Using the spin of an open shell in a 2-RDM bound: 9 electrons in 6 orbitals of the radical cation of peroxynitrous acid

HNO₃⁺, the radical cation of peroxynitrous acid (SMILES OON=O, with its heavy atoms numbered from the left). It lies in the xy plane. Bond lengths in Å: O2–N 1.23; N–O4 1.14. We keep 9 electrons in 6 atom-centred combinations of ROHF/6-31G* orbitals of the doublet, and freeze the other 22. They are 1 = sp(O4), 2 = sp(N), 3 = p(O4), 4 = pz(N), 5 = pz(O4), 6 = pz(O2).

H = Σ h_pq E_pq + ½ Σ (pq|rs)(E_pq E_rs − δ_qr E_ps), where E_pq = a_p†a_q + b_p†b_q, and a and b annihilate up and down electrons. Our bounds are for this finite model, defined by these rounded integrals, with h_pq = h_qp, (pq|rs) = (qp|rs) = (rs|pq) and all others zero. Repulsion integrals under 2 were replaced by their mean field. All energies are in millihartree.
h11 = −5393, h22 = −4334, h33 = −5104, h44 = −4405, h55 = −5139, h66 = −3589, h12 = 45, h13 = 9, h23 = −201, h45 = −155, h46 = −113, h56 = 3
(11|11) = 901, (11|22) = 336, (11|33) = 741, (11|44) = 351, (11|55) = 772, (11|66) = 213, (22|22) = 756, (22|33) = 391, (22|44) = 671, (22|55) = 383, (22|66) = 381, (33|33) = 778, (33|44) = 403, (33|55) = 727, (33|66) = 260, (44|44) = 783, (44|55) = 411, (44|66) = 387, (55|55) = 839, (55|66) = 236, (66|66) = 839
(12|12) = 3, (13|13) = 118, (14|14) = 3, (15|15) = 126, (23|23) = 9, (24|24) = 54, (25|25) = 3, (26|26) = 4, (34|34) = 2, (35|35) = 40, (36|36) = 2, (45|45) = 6, (46|46) = 5
(11|12) = 7, (11|13) = −2, (11|23) = 8, (11|45) = −13, (11|46) = −6, (11|56) = 7, (22|12) = −10, (22|13) = 13, (22|45) = −8, (22|46) = −9, (22|56) = −2, (33|12) = −3, (33|13) = −9, (33|23) = 19, (33|46) = −7, (33|56) = 5, (44|12) = −5, (44|13) = 8, (44|23) = 9, (44|45) = −5, (44|46) = −7, (44|56) = −4, (55|12) = −4, (55|13) = −4, (55|23) = 18, (55|45) = −2, (55|46) = −8, (55|56) = 5, (66|12) = −3, (66|23) = −22, (66|45) = −7, (66|46) = −4, (66|56) = 7
(12|13) = −6, (13|23) = −8, (14|15) = −11, (14|24) = −5, (15|16) = 2, (15|24) = 5, (15|25) = −10, (15|35) = −3, (23|45) = 4, (24|25) = −4, (24|26) = −4, (24|35) = 4, (26|36) = −2

How cheaply can we narrow the window on the energy E of the lowest doublet, and how much comes from its spin alone? The variational 2-RDM (two-electron reduced density matrix) lower bound, or bootstrap, is a semidefinite program. Its unknowns are the one- and two-body moments (expectation values), and it minimizes ⟨H⟩ under conditions that the true state meets. The moments that it finds, the minimizer, need not be those of any state. They can be taken real, and averaged over spin rotations and the changes of orbitals' signs that leave H unchanged. For an open shell, averaging over rotations makes the program smaller but the bound weaker. We start with the sum rules ⟨N⟩ = 9, ⟨E_pq N⟩ = 9⟨E_pq⟩ and ⟨S²⟩ = ¾, and with ⟨O†O⟩ ≥ 0 for every O that removes two electrons (the P condition), adds two (Q) or moves one (G). Our plan from the start is to take the state with Sz = S in place of the average over rotations. In the first step we compare that with some cheap conditions, and then we set a target for the gap. At each later step we try further conditions, going on to larger ones, up to a limit, if none gains much. We shortlist them by their results, and from that list keep the cheapest that meets the target, or else the cheapest that gains at least three quarters as much as the best.

For orbital 1, say, α1 = a1†a1, β1 = b1†b1, α1′ = 1 − α1, n1 = E11, q1 = n1 − 1, S1 is its spin, and s1 projects on single occupation. A configuration lists the number of electrons in each orbital. The upper bound comes from a trial state, here the lowest doublet eigenvector, at −26172.711. Its main configurations, with their weights rounded down, are 212112 30.1%, 221022 15.3%, 221112 15.2%, 221121 8.8%, 212211 7.9%, 212022 7.8%. Numbers are computed in floating point unless they are called proved. Proved bounds are rounded outwards. Unproved energies and gains can be off by 1 in their last digit, as we round them so that they add up. Working uses the printed numbers, an expectation value given without working uses the unrounded moments, and a 0 may be a small number rounded.

Step 1. P, Q and G give −26177.240, which leaves a gap of 4.529. We show a few of the moments, rounded, in units of 10⁻⁴. We mostly pick ones that differ a lot from the trial state's, or that a test below depends on.
moment | meaning | trial state | minimizer
S2·S4 | spin correlation of sp(N) and pz(N) | 226 | 433
S2·S5 | spin correlation of sp(N) and pz(O4) | −249 | −477
S3·S4 | spin correlation of p(O4) and pz(N) | −9 | −32
S3·S5 | spin correlation of p(O4) and pz(O4) | 33 | 85
S4·S5 | spin correlation of pz(N) and pz(O4) | −3380 | −3468
E42² | a pair from sp(N) to pz(N) | −278 | −428
E53² | a pair from p(O4) to pz(O4) | 1 | −45
Against the trial state, the minimizer changes the terms of H that move no electrons by −8.88. Among the others, it saves most on moving a pair from sp(N) to pz(N) (−0.81).

In this step we search separately for inequalities that involve the total spin, and reserve up to two numbered tests for them, even if other kinds of test promise more. To find the other numbered tests, we scan thousands of simple inequalities and equations at the minimizer, and pick a few that it breaks, favouring short ones with a large estimated gain.

(1) While p(O4) holds one electron, the other orbitals have spin 0 or 1, to make ½ in all. Then S3·S = ½(S² + S3² − (S − S3)²) is ¾ or −¼. So S3·S ≤ ¾ s3.
⟨S3·S⟩ = ⟨¾ s3 + S1·S3 + S2·S3 + S3·S4 + S3·S5 + S3·S6⟩ = ¾(4368) + 0 + (−3) + (−32) + 85 + (−27) = 3299
⟨¾ s3 − S3·S⟩ = ¾(4368) − 3299 = −23, which is impossible. The trial state gives 1.2.

Erdahl's T2 condition is ⟨O†O + OO†⟩ ≥ 0 for any sum O of products of a creator followed by two annihilators. The three-body terms cancel.
(2) This tests the spins and occupations of pz(N), pz(O4) and pz(O2) with the T2 operators u = b4†a4a5, v = b6†a5a6 and w = b2†a2a5, writing (u,v) for ⟨u†v + vu†⟩.
(u,u) = ⟨α4β4′α5 + α4′β4α5′⟩ = ⟨β4 − α4β4 + α4α5 − β4α5⟩ = 4755 − 1745 + 1303 − 3615 = 698
(v,v) = ⟨α5α6β6′ + α5′α6′β6⟩ = ⟨α6′ − α5α6′ + α5β6′ − α6′β6′⟩ = 1286 − 1283 + 724 − 39 = 688
(w,w) = ⟨α2β2′α5 + α2′β2α5′⟩ = ⟨β2 − α2β2 + α2α5 − β2α5⟩ = 7180 − 4384 + 4799 − 5117 = 2478
(u,v) = ⟨a4†b6†b4a6⟩ = 693
(u,w) = ⟨−a2†b4†b2a4⟩ = 288
(v,w) = ⟨a2†b6†b2a6⟩ = −13
For O = 9u − 9v − w, (O,O) = 81(698) + 81(688) + 2478 − 162(693) − 18(288) + 18(−13) = −2940, which is impossible. The trial state gives 1300. Mixing in 2940/4240 ≈ 69% of the trial state would repair it, so alone it can close at most that much of the gap.

T1 is like T2, but for products of three annihilators. Braces limit O to some orbitals. Three sets in braces give the orbitals for each of O's three factors. Doublet or quartet limits O to that spin.
A condition's cost is its number of Lagrange multipliers: one for an equation or inequality, and r(r + 1)/2 for each spin block with r rows, which makes 2034 for P, Q and G. Its least eigenvalue is that of its matrix at the current minimizer, in the moments' units, with a row for each distinct product of operators. Its gain is the rise in the bound when we add it and solve again.
Instead of averaging over rotations, we can take the member |ψ⟩ of the multiplet with Sz = S. Its up and down moments are then separate unknowns, the sum rules say that N↑ − 5, N↓ − 4 and S₊ = Σ a_p†b_p annihilate it, and each block has one change in Sz instead of one spin.
To search for good orbitals for a type of condition, we estimate the gains of many choices, solve with up to three of the most promising, and list the best. Other candidates may just take the orbitals of a numbered test. In all we solve with 10 conditions, and list 8.
condition | cost | least eigenvalue | gain
(1) alone | 1 | – | 0.035
(2) alone | 1 | – | 0.160
(1) for every choice of orbitals | 6 | – | 0.041
T2 on {2,3}†{4,5}{4,5,6} | 157 | −86 | 1.061
quartet T1 | 210 | 15 | 0.000
quartet T2 on {2,3,4,6}†{2,4,5,6}{3,4,5,6} | 820 | −53 | 1.473
T1 on {2,3,4,5,6} | 875 | −105 | 0.939
P, Q and G for Sz = S | 5772 | – | 3.067
Taking Sz = S gains most in this table, but we put a low cap on the others' cost. Adding all of T1 instead would gain 1.039 at a cost of 2695. As planned, we take Sz = S from now on, and the gap falls to 1.462. We set a target of 0.2.

Step 2.
moment | meaning | trial state | minimizer
q4 | excess electrons in pz(N) | −562 | −523
q3q4 | excess electrons in p(O4) times excess electrons in pz(N) | 514 | 589
α2 − β2 | spin density of sp(N) | 5571 | 5545
α4 − β4 | spin density of pz(N) | 319 | 329
E32E54 | electrons from sp(N) to p(O4) and from pz(N) to pz(O4) | 2691 | 2606

The negative eigenvalues of the whole T1 matrix, over spin orbitals, add up to −104 in those units, with most weight on products of the orbitals 244 (19%), 355 (18%), 445 (9%) and 246 (8%). Those of T2 add up to −1428, led by 5†24 (5%), 4†35 (5%), 5†26 (4%) and 6†45 (4%).

(3) In a doublet, the spins of pz(N) and pz(O4) are correlated equally along every axis, since 3 S4z S5z − S4·S5 has spin 2, which can't couple ½ to ½.
⟨3 S4z S5z − S4·S5⟩ = ⟨½ α4α5 − ½ β4α5 − ½ α4β5 + a4†b5†b4a5 + ½ β4β5⟩ = ½(1345) − ½(3429) − ½(3750) + 2274 + ½(1274) = −6, which is impossible.

T2′ extends T2 by letting each of its two squares add its own single annihilators, on any of the same orbitals, to O. We can ask that a few orbitals have a positive reduced density matrix, with only the electron numbers and spins that the other orbitals can complete. Its higher moments are new unknowns, shared with any other condition on those orbitals. Spin-resolved P, Q and G count only the part of O|ψ⟩ whose spin equals its Sz = M ≥ 0. With O′ = [S₊, O] and O″ = [S₊, O′], its squared norm is ⟨O†O⟩ − ⟨O′†O′⟩/(2M + 2) + ⟨O″†O″⟩/(2(2M + 2)(2M + 3)). The quadrupole sum rules say that all two-body operators of spin 2 have zero expectation in a doublet.
We solve with 13 conditions, and list 9.
condition | cost | least eigenvalue | gain
density matrix of {2,4,5} | 100 | – | 0.586
T2 on {1,3} | 116 | −0.10 | 0.001
quadrupole sum rules | 120 | – | 0.181
T1 on {2,4,5,6} | 620 | −13 | 0.049
T1 on {2,3}{4,5,6}{4,5,6} | 642 | −44 | 0.763
spin-resolved P | 786 | 10 | 0.000
spin-resolved Q | 786 | 0 | 0.000
T2′ on {4,5,6}†{5}{2,3} | 854 | −27 | 0.524
spin-resolved G | 3294 | −7.0 | 0.081
We keep the density matrix of {2,4,5}, and the gap falls to 0.876.

Step 3. The unit is now 10⁻⁵.
moment | meaning | trial state | minimizer
α2 − β2 | spin density of sp(N) | 55709 | 55390
α5 − β5 | spin density of pz(O4) | −2586 | −2198
S2·S5 | spin correlation of sp(N) and pz(O4) | −2490 | −2316
S2·S6 | spin correlation of sp(N) and pz(O2) | 4 | −47
E51² | a pair from sp(O4) to pz(O4) | −1155 | −1224

The negative eigenvalues of T1 add up to −664, led by 355 (23%), 244 (16%), 445 (10%) and 246 (7%). Those of T2 add up to −10038, led by 5†26 (5%), 4†35 (5%), 6†35 (4%) and 5†24 (4%).

(4) In a doublet, the spins of sp(N) and p(O4) are correlated equally along every axis, since 3 S2z S3z − S2·S3 has spin 2, which can't couple ½ to ½.
⟨3 S2z S3z − S2·S3⟩ = ⟨½ α2α3 − ½ β2α3 − ½ α2β3 + a2†b3†b2a3 + ½ β2β3⟩ = ½(99656) − ½(44286) − ½(55769) + 15 + ½(282) = −43.5, which is impossible.

The Brillouin conditions are ⟨[H, E_pq]⟩ = 0, which holds in any eigenstate.
We solve with 15 conditions, and list 11.
condition | cost | least eigenvalue | gain
Brillouin conditions | 15 | – | 0.007
T1 on {1,2,3} | 92 | 215 | 0.000
density matrix of {4,5,6} | 100 | – | 0.330
T2 on {4,6} | 116 | −10 | 0.002
quadrupole sum rules | 120 | – | 0.327
T2′ on {4,6}†{4,5}{4,5} | 278 | −53 | 0.051
T2 on {4,5,6}†{5}{2,3} | 384 | −156 | 0.352
T1 on {2,3}{4,5,6}{4,5,6} | 642 | −259 | 0.383
spin-resolved Q | 786 | 0 | 0.000
spin-resolved P | 786 | 113 | 0.000
spin-resolved G | 3294 | −42 | 0.086
The last addition has raised the gain of the quadrupole sum rules from 0.181 to 0.327. We keep the density matrix of {4,5,6}, and the gap falls to 0.546.

Step 4.
moment | meaning | trial state | minimizer
α4 − β4 | spin density of pz(N) | 3194 | 2745
α5 − β5 | spin density of pz(O4) | −2586 | −1732
S3·S4 | spin correlation of p(O4) and pz(N) | −91 | −320
S3·S5 | spin correlation of p(O4) and pz(O4) | 326 | 623
E51² | a pair from sp(O4) to pz(O4) | −1155 | −1224
Against the trial state, the minimizer changes the terms of H that move no electrons by −0.73. Among the others, it saves most on moving a pair from sp(O4) to pz(O4) (−0.09), then two electrons from sp(O4) to pz(N) and pz(O4) (−0.03).

The negative eigenvalues of T1 add up to −466, led by 244 (23%), 355 (18%), 344 (12%) and 246 (10%). Those of T2 add up to −7004, led by 4†35 (5%), 5†24 (5%), 6†35 (5%) and 5†26 (4%).

(5) In a doublet, the spins of pz(N) and pz(O2) are correlated equally along every axis, since 3 S4z S6z − S4·S6 has spin 2, which can't couple ½ to ½.
⟨3 S4z S6z − S4·S6⟩ = ⟨−½ α4α6′ + ½ β4α6′ + ½ α4β6′ + a4†b6†b4a6 − ½ β4β6′⟩ = −½(13278) + ½(6115) + ½(6086) + 6882 − ½(12700) = −6.5, which is impossible.

We solve with 16 conditions, and list 11.
condition | cost | least eigenvalue | gain
Brillouin conditions | 15 | – | 0.008
density matrix of {2,3,5} | 100 | – | 0.040
T2 on {1,2} | 116 | −0.29 | 0.000
quadrupole sum rules | 120 | – | 0.123
T1 on {1,2,3,4} | 620 | 31 | 0.000
T1 on {2,3}{4,5,6}{4,5,6} | 642 | −236 | 0.172
T2 on {4,6}†{2,3}{5,6} | 672 | −193 | 0.141
spin-resolved P | 786 | 109 | 0.000
spin-resolved Q | 786 | 0 | 0.000
T2′ on {4,5,6}†{5}{2,3} | 854 | −142 | 0.211
spin-resolved G | 3294 | −22 | 0.036
We keep T1 on {2,3}{4,5,6}{4,5,6}, and the gap falls to 0.374.

Step 5. The unit is now 10⁻⁴.
moment | meaning | trial state | minimizer
α5 − β5 | spin density of pz(O4) | −259 | −191
α6 − β6 | spin density of pz(O2) | −29 | −55
S3·S4 | spin correlation of p(O4) and pz(N) | −9 | −26
S3·S5 | spin correlation of p(O4) and pz(O4) | 33 | 58
E51² | a pair from sp(O4) to pz(O4) | −116 | −130

The negative eigenvalues of T1 add up to −10, led by 244 (22%), 355 (19%), 344 (11%) and 234 (9%). Those of T2 add up to −341, led by 4†35 (4%), 5†24 (4%), 5†26 (4%) and 6†35 (4%).

(6) In a doublet, the spins of sp(N) and pz(O4) are correlated equally along every axis, since S2·S5 − 3 S2z S5z has spin 2, which can't couple ½ to ½.
⟨S2·S5 − 3 S2z S5z⟩ = ⟨−½ α2α5 + ½ β2α5 + ½ α2β5 − a2†b5†b2a5 − ½ β2β5⟩ = −½(6466) + ½(3426) + ½(6673) − 153 − ½(3340) = −6.5, which is impossible.

We solve with 17 conditions, and list 12.
condition | cost | least eigenvalue | gain
T1 on {1,2,3} | 92 | 11 | 0.000
density matrix of {2,3,4} | 100 | – | 0.031
quadrupole sum rules | 120 | – | 0.098
density matrices of {1,2,3}, {1,2,4}, {2,3,4} and {2,4,6} | 400 | – | 0.103
T1 on {1,2,3,4} | 620 | 2.2 | 0.000
T2 on {4,6}†{2,3}{5,6} | 672 | −5.7 | 0.079
spin-resolved Q | 786 | 0 | 0.000
spin-resolved P | 786 | 9.5 | 0.000
T2′ on {4,5,6}†{5}{2,3} | 854 | −5.7 | 0.090
T1 on {2,4,5,6}{2,4,5,6}{3,4,5,6} | 2272 | −0.50 | 0.002
T2′ on {4,5}†{2,3}{4,5,6} | 2318 | −7.8 | 0.292
spin-resolved G | 3294 | −1.7 | 0.021
We keep T2′ on {4,5}†{2,3}{4,5,6}, and the gap falls to 0.082.

That meets the target. All three spin-resolved conditions and the quadrupole sum rules, in place of our additions, would leave 1.254. Leaving out each addition in turn would lose 0.017, 0.068, 0.002 and 0.292. So T1 on {2,3}{4,5,6}{4,5,6}, the costliest that the target can spare, could now be dropped, which would save 642 and leave a gap of 0.084. For comparison, P, Q and G for Sz = S would leave 0.416 with all of T1 at a cost of 8610, or 0.000 with all of T2′ at a cost of 109632.

For the conditions that we kept, the Lagrange multipliers write H as a constant plus terms with nonnegative expectation values (a sum-of-squares certificate, too long to print). Rounding them and the trial state, checking in exact arithmetic and rounding the result outwards proves −26172.793 ≤ E ≤ −26172.710.
Evaluating the certificate in the trial state shows where the remaining gap is, rounded so as to add up: 0.026 in Q, 0.024 in G, 0.006 in the density matrix of {2,4,5}, 0.003 in the density matrix of {4,5,6}, 0.003 in T1 on {2,3}{4,5,6}{4,5,6} and 0.020 in T2′ on {4,5}†{2,3}{4,5,6}. The other condition has under 0.001.